Density-matrix bounds for SbH₂⁻ as its Sb–H bonds stretch, (8e, 6o)

The model geometry is C2v, with these bond lengths in Å: each Sb–H 1.74. Angle: H1–Sb–H2 90°. From there Sb–H1 and Sb–H2 are set to r = 1.5, 1.74, 2.1, 2.5, 3, 3.5 and 4.4 Å, the pieces moving rigidly. At each point H is the Coulomb Hamiltonian of 8 electrons in the 6 natural orbitals of a ¹A₁ CASSCF/def2-SVP (core potential on Sb) solution, with 9 inner orbitals (4 a₁, 1 a₂, 2 b₁, 2 b₂) kept full. This finite model is defined by its integrals in double precision, and its lower bounds say nothing about the continuum.

Orbitals at 1.74 Å (C2v labels; main atomic weights):
1 (b₁): Sb 5pπ
2 (a₁): on Sb; Sb 5s 85%, H 1s 8%
3 (a₁): σ(Sb–H); Sb 5p 54%, H 1s 45%
4 (b₂): σ(Sb–H); H 1s 59%, Sb 5p 40%
5 (b₂): σ*(Sb–H); Sb 5p 59%, H 1s 40%
6 (a₁): σ*(Sb–H); H 1s 45%, Sb 5p 40%

E(r) is H's lowest singlet eigenvalue, in millihartree (mEh) from −240.394 hartree. The correlation energy will mean its depth below the restricted Hartree–Fock solution of H that is reached from Φ, the closed-shell determinant of these orbitals with most weight in that state. How do the lower bounds hold up along this path, and do MP2 or coupled cluster fall below them?

Energy bounds are rounded outwards (lower ones down, upper ones up), and MP2, CCSD and CCSD(T) energies towards E. The bounds' gaps, and the percentages that follow, come from the printed numbers.

⟨H⟩ is linear in the one- and two-electron density matrices (the moments), so its minimum under conditions that every state obeys is a lower bound, here certified in interval arithmetic. The minimizing moments are called the optimum. With annihilators a, occupations n = a†a and their total N, ⟨B†B⟩ ≥ 0 for any linear combination B of monomials aa (D), a†a† (Q) or a†a (G). For aaa (T1) or a†aa (T2), the three-electron terms cancel in ⟨B†B + BB†⟩ ≥ 0. The moments are spin-invariant, and obey the sum rules ⟨X(N − 8)⟩ = ⟨XS_z⟩ = 0 for X = 1 or a†a.

Full CI gives the trial state Ψ (¹A₁), which is numerically exact, so the gaps below are the lower bounds' own slack.
r | natural occupations | weight of Φ | correlation energy | E ≤
1.5 Å | 2.00 2.00 1.98 1.98 0.03 0.02 | 0.98 | 28.7 | 7.038
1.74 Å | 2.00 2.00 1.97 1.96 0.04 0.03 | 0.97 | 35.3 | −35.849
2.1 Å | 2.00 2.00 1.93 1.93 0.07 0.07 | 0.93 | 50.3 | −8.880
2.5 Å | 2.00 2.00 1.86 1.86 0.14 0.14 | 0.86 | 73.2 | 44.688
3 Å | 2.00 2.00 1.72 1.72 0.28 0.28 | 0.73 | 111 | 97.622
3.5 Å | 2.00 2.00 1.51 1.51 0.49 0.49 | 0.56 | 160 | 127.140
4.4 Å | 2.00 2.00 1.18 1.18 0.82 0.82 | 0.30 | 246 | 142.916

Lower bounds, with each gap as a share of the correlation energy:
r | DQ | DQG | DQG+T1 | DQG+T1+T2
1.5 Å | −8.74 (55%) | 6.154 (3.1%) | 6.692 (1.2%) | 7.035 (0.010%)
1.74 Å | −48.12 (35%) | −36.677 (2.3%) | −36.221 (1.1%) | −35.853 (0.011%)
2.1 Å | −26.12 (34%) | −10.169 (2.6%) | −9.416 (1.1%) | −8.886 (0.012%)
2.5 Å | 16.0 (39%) | 42.708 (2.7%) | 43.875 (1.1%) | 44.667 (0.029%)
3 Å | 44.5 (48%) | 94.27 (3.0%) | 96.231 (1.3%) | 97.518 (0.094%)
3.5 Å | 22.5 (65%) | 122.89 (2.7%) | 125.525 (1.0%) | 126.956 (0.12%)
4.4 Å | 4.1 (56%) | 141.298 (0.66%) | 142.601 (0.13%) | 142.874 (0.017%)
mean seconds | 0.02 | 0.04 | 0.06 | 0.2

Next is the DQG optimum, uncertified. An eigenvalue is the least value of a condition's mean square over B with coefficients of norm 1 (– if above −10⁻⁵). At 4.4 Å another singlet is so close that the optimum may resemble a mixture of states.
r | DQG gap | largest difference from Ψ's occupations | T1 eigenvalue | T2 eigenvalue | gap closed by T1
1.5 Å | 0.884 | 0.0016 | −0.0013 | −0.0026 | 61%
1.74 Å | 0.828 | 0.0025 | −0.0012 | −0.0026 | 55%
2.1 Å | 1.289 | 0.0044 | −0.0020 | −0.0045 | 58%
2.5 Å | 1.980 | 0.0072 | −0.0052 | −0.011 | 59%
3 Å | 3.352 | 0.014 | −0.020 | −0.040 | 59%
3.5 Å | 4.25 | 0.022 | −0.040 | −0.075 | 62%
4.4 Å | 1.618 | 0.057 | −0.072 | −0.12 | 81%

At 1.74 Å, Ψ has the leading weights |222200⟩ 0.965, |221111⟩ 0.015, |222020⟩ 0.0064 (digits are occupations of that point's natural orbitals, in order). The DQG optimum violates T2, for example on orbitals 3, 4 [σ(Sb–H)] and 5, 6 [σ*(Sb–H)]. Take B₁ = a†₅↓a₆↑a₄↓ and B₂ = a†₆↓a₆↑a₃↓ (braces are anticommutators).
rounded mean of | Ψ | DQG
{B₁†, B₁} = n₄↓(1−n₅↓)n₆↑ + (1−n₄↓)n₅↓(1−n₆↑) = n₅↓ − n₄↓n₅↓ + n₄↓n₆↑ − n₅↓n₆↑ | 0.0108 | 0.0118
{B₂†, B₂} = n₃↓n₆↑(1−n₆↓) + (1−n₃↓)(1−n₆↑)n₆↓ | 0.0070 | 0.0042
{B₁†, B₂} = −[n₆↑ + (1−n₆↑)]a†₄↓a†₆↓a₅↓a₃↓ = −a†₄↓a†₆↓a₅↓a₃↓ | 0.0084 | 0.0082
In the last column the cross term's size exceeds the Cauchy–Schwarz limit √(0.0118×0.0042) = 0.0070. For B = B₁ − 2B₂, ⟨B†B + BB†⟩ = 0.0118 + 4×0.0042 − 4×0.0082 = −0.0042, against 0.0052 in Ψ. Alone, this 2×2 block gives E ≥ −36.608, closing 8.3% of the gap.

That optimum also violates T1, for example on orbitals 3, 4 [σ(Sb–H)] and 6 [σ*(Sb–H)]. Take B₁ = a₆↑a₄↓a₄↑ and B₂ = a₆↑a₃↓a₃↑.
rounded mean of | Ψ | DQG
{B₁†, B₁} = n₄↑n₄↓n₆↑ + (1−n₄↑)(1−n₄↓)(1−n₆↑) = 1 − n₄↑ − n₄↓ − n₆↑ + n₄↑n₄↓ + n₄↑n₆↑ + n₄↓n₆↑ | 0.0108 | 0.0121
{B₂†, B₂} = n₃↑n₃↓n₆↑ + (1−n₃↑)(1−n₃↓)(1−n₆↑) | 0.0080 | 0.0048
{B₁†, B₂} = [n₆↑ + (1−n₆↑)]a†₄↑a†₄↓a₃↓a₃↑ = a†₄↑a†₄↓a₃↓a₃↑ | 0.0086 | 0.0084
In the last column the cross term's size exceeds the Cauchy–Schwarz limit √(0.0121×0.0048) = 0.0076. For B = B₁ − 2B₂, ⟨B†B + BB†⟩ = 0.0121 + 4×0.0048 − 4×0.0084 = −0.0023, against 0.0084 in Ψ. Alone, this 2×2 block gives E ≥ −36.630, closing 5.7% of the gap.

At 3.5 Å, where the DQG gap is largest in mEh, Ψ has the leading weights |222200⟩ 0.558, |221111⟩ 0.181, |222020⟩ 0.093. The DQG optimum violates T2, for example on orbitals 3 [σ(Sb–H)] and 5, 6 [σ*(Sb–H)]. Take B₁ = a†₆↓a₅↑a₃↑ and B₂ = a†₅↓a₆↑a₃↑.
rounded mean of | Ψ | DQG
{B₁†, B₁} = n₃↑n₅↑(1−n₆↓) + (1−n₃↑)(1−n₅↑)n₆↓ = n₆↓ + n₃↑n₅↑ − n₃↑n₆↓ − n₅↑n₆↓ | 0.186 | 0.182
{B₂†, B₂} = n₃↑(1−n₅↓)n₆↑ + (1−n₃↑)n₅↓(1−n₆↑) | 0.025 | −0.001
{B₁†, B₂} = −[n₃↑ + (1−n₃↑)]a†₅↑a†₅↓a₆↓a₆↑ = −a†₅↑a†₅↓a₆↓a₆↑ | −0.068 | −0.080
The last column's −0.001 for B₂ is already impossible, and the cross term makes it worse. For B = B₁ + 2B₂, ⟨B†B + BB†⟩ = 0.182 − 4×0.001 − 4×0.080 = −0.142, against 0.014 in Ψ. Alone, this 2×2 block gives E ≥ 123.48, closing 14% of the gap.

That optimum also violates T1, for example on orbitals 4 [σ(Sb–H)] and 5, 6 [σ*(Sb–H)]. Take B₁ = a₆↓a₆↑a₄↑ and B₂ = a₅↓a₅↑a₄↑.
rounded mean of | Ψ | DQG
{B₁†, B₁} = n₄↑n₆↑n₆↓ + (1−n₄↑)(1−n₆↑)(1−n₆↓) = 1 − n₄↑ − n₆↑ − n₆↓ + n₄↑n₆↑ + n₄↑n₆↓ + n₆↑n₆↓ | 0.186 | 0.184
{B₂†, B₂} = n₄↑n₅↑n₅↓ + (1−n₄↑)(1−n₅↑)(1−n₅↓) | 0.025 | 0.003
{B₁†, B₂} = [n₄↑ + (1−n₄↑)]a†₆↑a†₆↓a₅↓a₅↑ = a†₆↑a†₆↓a₅↓a₅↑ | 0.068 | 0.080
In the last column the cross term's size exceeds the Cauchy–Schwarz limit √(0.184×0.003) = 0.023. For B = B₁ − 2B₂, ⟨B†B + BB†⟩ = 0.184 + 4×0.003 − 4×0.080 = −0.124, against 0.014 in Ψ. Alone, this 2×2 block gives E ≥ 123.34, closing 11% of the gap.

At 4.4 Å, Ψ has the leading weights |222200⟩ 0.298, |221111⟩ 0.240, |222020⟩ 0.169. The DQG optimum violates T2, for example on orbitals 3 [σ(Sb–H)] and 5, 6 [σ*(Sb–H)]. Take B₁ = a†₆↓a₅↑a₃↓ and B₂ = a†₅↓a₆↑a₃↓.
rounded mean of | Ψ | DQG
{B₁†, B₁} = n₃↓n₅↑(1−n₆↓) + (1−n₃↓)(1−n₅↑)n₆↓ = n₆↓ + n₃↓n₅↑ − n₃↓n₆↓ − n₅↑n₆↓ | 0.370 | 0.236
{B₂†, B₂} = n₃↓(1−n₅↓)n₆↑ + (1−n₃↓)n₅↓(1−n₆↑) | 0.033 | −0.009
{B₁†, B₂} = −[n₃↓ + (1−n₃↓)]a†₅↑a†₅↓a₆↓a₆↑ = −a†₅↑a†₅↓a₆↓a₆↑ | −0.022 | −0.105
The last column's −0.009 for B₂ is already impossible, and the cross term makes it worse. For B = B₁ + 2B₂, ⟨B†B + BB†⟩ = 0.236 − 4×0.009 − 4×0.105 = −0.220, against 0.414 in Ψ. Alone, this 2×2 block, the better of two tried, gives E ≥ 141.531, closing 14% of the gap.

MP2, CCSD (iterated from the CISD amplitudes) and CCSD(T) are floating-point values for the same H, on the restricted Hartree–Fock solution that Φ relaxes to. A value below a lower bound is marked with the first rung that shows it. A – means that the method was not run, the reference being too poor, or did not converge. Unmarked values lie above E.
r | HOMO–LUMO gap (hartree) | MP2 | CCSD | CCSD(T)
1.5 Å | 0.65 | 16.1 | 7.078 | 7.049
1.74 Å | 0.56 | −23.4 | −35.801 | −35.836
2.1 Å | 0.44 | 11.3 | −8.835 | −8.879
2.5 Å | 0.36 | 76.8 | 44.639 < DQG+T1+T2 | 44.568 < DQG+T1+T2
3 Å | 0.29 | 148.9 | 96.73 < DQG+T1+T2 | 96.68 < DQG+T1+T2
3.5 Å | 0.25 | 198.8 | 121.9 < DQG | 122.4 < DQG
4.4 Å | 0.16 | 225.7 | – | –
CCSD is below this H's exact energy at 2.5 Å, 3 Å and 3.5 Å, at 3.5 Å by at least 126.956 − 121.9 = 5.056 mEh (3.2% of the correlation energy). CCSD(T) is below this H's exact energy at 2.5 Å, 3 Å and 3.5 Å, at 3.5 Å by at least 126.956 − 122.4 = 4.556 mEh (2.8% of the correlation energy).

One point's lower bound and another's upper bound enclose E(4.4 Å) − E(1.74 Å), which the trial energies put at 178.765.
conditions | at least | at most | width over that
DQG | 141.298 − (−35.849) = 177.147 | 142.916 − (−36.677) = 179.593 | 1.4%
DQG+T1 | 142.601 − (−35.849) = 178.45 | 142.916 − (−36.221) = 179.137 | 0.38%
DQG+T1+T2 | 142.874 − (−35.849) = 178.723 | 142.916 − (−35.853) = 178.769 | 0.026%
DQ proves that 1.74 Å is the lowest of these points in this orbital space.